Closed-form bounds for [8]dendralene in the Hubbard model

The molecule is C₁₆H₁₈, with the SMILES C=CC(=C)C(=C)C(=C)C(=C)C(=C)C(=C)C=C. Its 16 carbons, numbered in that order, have one π orbital each, and the 15 bonds are 1–2–3–4, 5–6, 7–8, 9–10, 11–12, 13–14, 15–16, 3–5, 5–7, 7–9, 9–11, 11–13 and 13–15. The Hamiltonian is H = −t Σ hᵢⱼ + U Σ nᵢ↑nᵢ↓, where hᵢⱼ = Σσ (c†ᵢσ cⱼσ + h.c.) hops along a bond. Here t = 1 and U = 1, so energies are in units of t.

We bracket E₀, the lowest energy of this finite lattice model with 16 π electrons, from the bond graph and its spectrum. Working figures are rounded, while bounds come from interval arithmetic.

Bounds are rounded outwards (lower ones down, upper ones up), and working figures to the nearest. Gaps and percentages come from the printed bounds, and a percentage after “at least” is rounded down.

The graph is bipartite, with the eight atoms 1, 3, 6, 7, 10, 11, 14 and 15 on one sublattice and eight on the other, so by Lieb's theorem the ground state has spin 0. Its adjacency matrix A has no zero eigenvalues, and the eigenvalues are ±x, where y = x² solves y⁸ − 15y⁷ + 85y⁶ − 231y⁵ + 321y⁴ − 231y³ + 85y² − 15y + 1 = 0. So x = 2.3119, 2.0257, 1.6180, 1.1886, 0.8413, 0.6180, 0.4936 and 0.4325. Dropping the repulsion gives E₀ ≥ −2Σx ≥ −19.060.

At half filling the repulsion equals 0.5Σ(nᵢ − 1)². Give each atom all of its repulsion and half of each hop. Its d neighbours act as one orbital with hopping √d/2, so that star's lowest energy is 0.25 − √(0.0625 + d). With eight of degree 1, two of degree 2 and six of degree 3, E₀ ≥ −8×0.7808 − 2×1.1862 − 6×1.5000 = −17.6188.

Langer and Mattis's bound splits H − 4 by spin, into two copies of Tσ + 0.25Σsᵢ(nᵢσ − ½), where Tσ is one spin's hopping and sᵢ = 2nᵢ,−σ − 1 = ±1 is conserved. With s the diagonal matrix of those signs, each is at least −½tr√(A² + 0.0625 − 0.25(As + sA)). Changing sign on one sublattice reverses only the last term, so by concavity it can be dropped:
E₀ ≥ 4 − tr√(A² + 0.0625) ≈ 4 − 2(2.3254 + 2.0411 + 1.6372 + 1.2146 + 0.8777 + 0.6667 + 0.5533 + 0.4996) = −15.6312, and the certified bound is E₀ ≥ −15.632.

Counting closed walks avoids the eigenvalues. From tr A² = 30, Jensen's inequality gives E₀ ≥ 4 − 16√(15/8 + 0.0625) ≥ −18.272. The graph has 15 bonds, 20 two-bond paths, 24 three-bond paths and six three-armed stars, so tr A⁴ = 2×15 + 4×20 = 110 and tr A⁶ = 2×15 + 12×20 + 6×24 + 12×6 = 486. The Gauss rule with these moments of y = x² has nodes at the roots of 215y² − 1119y + 620, 0.63043 and 4.57422, with weights 10.95077 and 5.04923. It can only overestimate √(y + 0.0625), whose fourth derivative is negative, so E₀ ≥ −15.989, which recovers 86% of the 2.640 that Jensen lost.

From above, the free determinant has double occupancy 1/4 on each atom, so E₀ ≤ 4 − 2Σx ≤ −15.059.

The free determinant Φ can also be mixed with Σ(nᵢ↑ − ½)(nᵢ↓ − ½)Φ. Φ's bond orders pᵢⱼ = (sign A)ᵢⱼ are 0.906 (1–2), 0.413 (2–3), 0.825 (3–4), 0.377 (3–5), 0.836 (5–6), 0.382 (5–7), 0.834 (7–8) and 0.381 (7–9) up to symmetry. Before rounding, they have Σp⁴ = 4.550 over all pairs and Σp³ = 5.360 over bonds. By Wick's theorem the new state has norm² v = (16 + 2×4.550)/16 = 1.569, and lies (19.059 + 2×5.360)/(4v) = 4.745 above Φ. This two-state mixture has about −15.059 + 2.3725 − √(2.3725² + v), and gives E₀ ≤ −15.369.

With the two-state mixture, −15.632 ≤ E₀ ≤ −15.369, a gap of 1.7% of that state's binding energy from separate atoms. A matrix-product state of bond dimension 200 reaches −15.447, so at least 29% of that gap is on the upper side. The ground state is also a trial state at any other U′, with energy E₀ + (U′ − 1)D, where D = Σ⟨nᵢ↑nᵢ↓⟩. Langer and Mattis's bound is −17.207 at U′ = 0.5 and −14.292 at U′ = 1.5, so (−14.292 + 15.447)/0.5 ≤ D ≤ (−15.447 + 17.207)/0.5. The mean double occupancy D/16 therefore lies between 0.144 and 0.220.